Two-electron density-matrix bounds for triplet CoBr at 2.6 Å, (10e, 7o)

The bond is stretched from 2.20 to 2.6 Å. H is the Coulomb Hamiltonian of 10 electrons in the 7 natural orbitals of a ³A₁ CASSCF/cc-pVDZ solution, with 26 inner orbitals (12 a₁, 2 a₂, 6 b₁, 6 b₂) kept full. This finite model is defined by its integrals in double precision, and its lower bounds say nothing about the continuum.

Orbitals (C2v labels; outer means beyond the valence shells):
1 (a₁): Br 4sσ
2 (b₁), 3 (b₂): Br 4pπ
4 (a₁): Br 4pσ
5 (a₁): Co 3dσ
6 (a₁): Co 3dδ
7 (a₁): outer σ

The determinant Φ with occupations |2222110⟩ and unpaired spins up lies at −3953.8082 hartree. E is H's lowest triplet eigenvalue, in millihartree (mEh) from there, and −E will be called the correlation energy. How closely does each positivity condition bound E, and what does it forbid?

Energy bounds are rounded outwards (lower ones down, upper ones up). The gaps and percentages that follow come from the printed numbers, and are rounded up where marked ≤.

⟨H⟩ is linear in the one- and two-electron density matrices (the moments), so its minimum under conditions that every state obeys is a lower bound, here certified in interval arithmetic. The minimizing moments are called the optimum. With annihilators a, occupations n = a†a and their total N, ⟨B†B⟩ ≥ 0 for any linear combination B of monomials aa (D), a†a† (Q) or a†a (G). With S_z = S = 1, the sum rules are ⟨X(N↑ − 6)⟩ = ⟨X(N↓ − 4)⟩ = ⟨XS₊⟩ = 0 for X = 1 or a†a. They fix 15 ↑↑, 24 ↑↓ and 6 ↓↓ electron pairs, and 0, 3 and 3 hole pairs. The 697 distinct moments fill blocks of these sizes.
operators | A₁ | A₂ | B₁ | B₂
D, Q, ΔS_z = 0 | 27 | 2 | 10 | 10
D, Q, ΔS_z = ±1 | 10 | 1 | 5 | 5
G, ΔS_z = 0 | 54 | 4 | 20 | 20
G, ΔS_z = ±1 | 27 | 2 | 10 | 10

H couples Φ by V = 94 mEh to a function with occupations |2220112⟩ that lies Δ = 1126 above it, so those two alone reach about Δ/2 − √(V² + Δ²/4) = −7.8. Full CI (65 ³A₁ functions) gives a state Ψ with the leading weights |2222110⟩ 0.9926, |2220112⟩ 0.0065, |2202112⟩ 0.0003, |2022112⟩ 0.0003 and occupations 2.000, 1.999, 1.999, 1.987, 1.000, 1.000, 0.015. Ψ proves E ≤ −9.0007 and is numerically exact, so a lower bound's gap to that is its own slack. Among cheaper upper bounds, CISD (43 functions) gives −9.0006 and CISDT (63 functions) gives −9.0007, with excitations counted by orbital occupations.

In the ladder, Pauli caps each spin orbital at one electron. An eigenvalue is the least value of a condition's mean square over B with coefficients of norm 1, and the last column has those below −10⁻⁵ of the next two conditions, at each optimum.
conditions | E ≥ | gap | gap over −E | seconds | eigenvalues
D | −7428 | 7418.9993 | 82427% | 0.2 | Q −4.0, G −21
D+Pauli | −4522 | 4512.9993 | 50141% | 0.2 | Q −1.0, G −6.9
DQ | −9.1176 | 0.1169 | 1.3% | 0.2 | G −0.0012
DG | −10.643 | 1.6423 | 18% | 0.4 | Q −0.011
DQG | −9.0008 | 0.0001 | ≤ 0.0012% | 0.4 | –

D alone lets orbital 5 [Co 3dσ] hold 4.94 electrons, and Pauli closes 39% of the D gap.

The D+Pauli optimum violates Q, for example on orbital 6 [Co 3dδ]. For B = a†₆↑a†₆↓, B†B = (1−n₆↑)(1−n₆↓) = 1 − n₆↑ − n₆↓ + n₆↑n₆↓ has the rounded mean 0.000 in Ψ, but −1.000 in that optimum. In all, Q closes 99.997% of the D+Pauli gap. Imposing this inequality alone gives E ≥ −3784, or 16% of the gain from Q.

The DQ optimum violates G, for example on orbital 4 [Br 4pσ]. For B = a†₄↑a₄↓, B†B = (1−n₄↑)n₄↓ = n₄↓ − n₄↑n₄↓ has the rounded mean 0.0000 in Ψ, but −0.0007 in that optimum. In all, G closes 99.9% of the DQ gap. Imposing this inequality alone gives E ≥ −9.0979, or 17% of the gain from G.

The DG optimum violates Q, for example on orbitals 2 [Br 4pπ], 4 [Br 4pσ] and 7 [outer σ]. Take B₁ = a†₇↑a†₇↓, B₂ = a†₄↑a†₄↓ and B₃ = a†₂↑a†₂↓.
rounded mean of | Ψ | DG
B₁†B₁ = (1−n₇↑)(1−n₇↓) = 1 − n₇↑ − n₇↓ + n₇↑n₇↓ | 0.9926 | 0.9901
B₂†B₂ = (1−n₄↑)(1−n₄↓) = 1 − n₄↑ − n₄↓ + n₄↑n₄↓ | 0.0065 | 0.0059
B₃†B₃ = (1−n₂↑)(1−n₂↓) = 1 − n₂↑ − n₂↓ + n₂↑n₂↓ | 0.0003 | 0.0014
B₁†B₂ = a₇↓a₇↑a†₄↑a†₄↓ = a†₄↑a†₄↓a₇↓a₇↑ | −0.0802 | −0.0849
B₁†B₃ = a₇↓a₇↑a†₂↑a†₂↓ = a†₂↑a†₂↓a₇↓a₇↑ | −0.0170 | −0.0266
B₂†B₃ = a₄↓a₄↑a†₂↑a†₂↓ = a†₂↑a†₂↓a₄↓a₄↑ | 0.0014 | −0.0025
For B = B₁ + 6B₂ + 5B₃, the last column gives ⟨B†B⟩ = 0.9901 + 36×0.0059 + 25×0.0014 − 12×0.0849 − 10×0.0266 − 60×0.0025 = −0.1973, against 0.1857 in Ψ. In all, Q closes 99.99% of the DG gap. Imposing this 3×3 block alone gives E ≥ −10.333, or 19% of the gain from Q. All of Q on these 3 orbitals gives E ≥ −10.330, or 19% of that gain.

The optima's moments, here and above, are uncertified. In this selection, n with no arrow counts both spins, and S is an orbital's spin.
rounded mean of | Ψ | DQG | DQ
n₁ | 2.000 | 2.000 | 2.000
n₂, n₃ | 1.999 | 1.999 | 1.998
n₄ | 1.987 | 1.987 | 1.987
n₅, n₆ | 1.000 | 1.000 | 1.000
n₇ | 0.015 | 0.015 | 0.016
a†₇↑a†₇↓a₄↓a₄↑ | −0.080 | −0.080 | −0.080
a†₇↑a†₇↓a₂↓a₂↑ | −0.017 | −0.017 | −0.018
a†₇↑a†₇↓a₁↓a₁↑ | −0.013 | −0.013 | −0.014
S₅·S₆ | 0.250 | 0.250 | 0.250

So −9.0008 ≤ E ≤ −9.0007.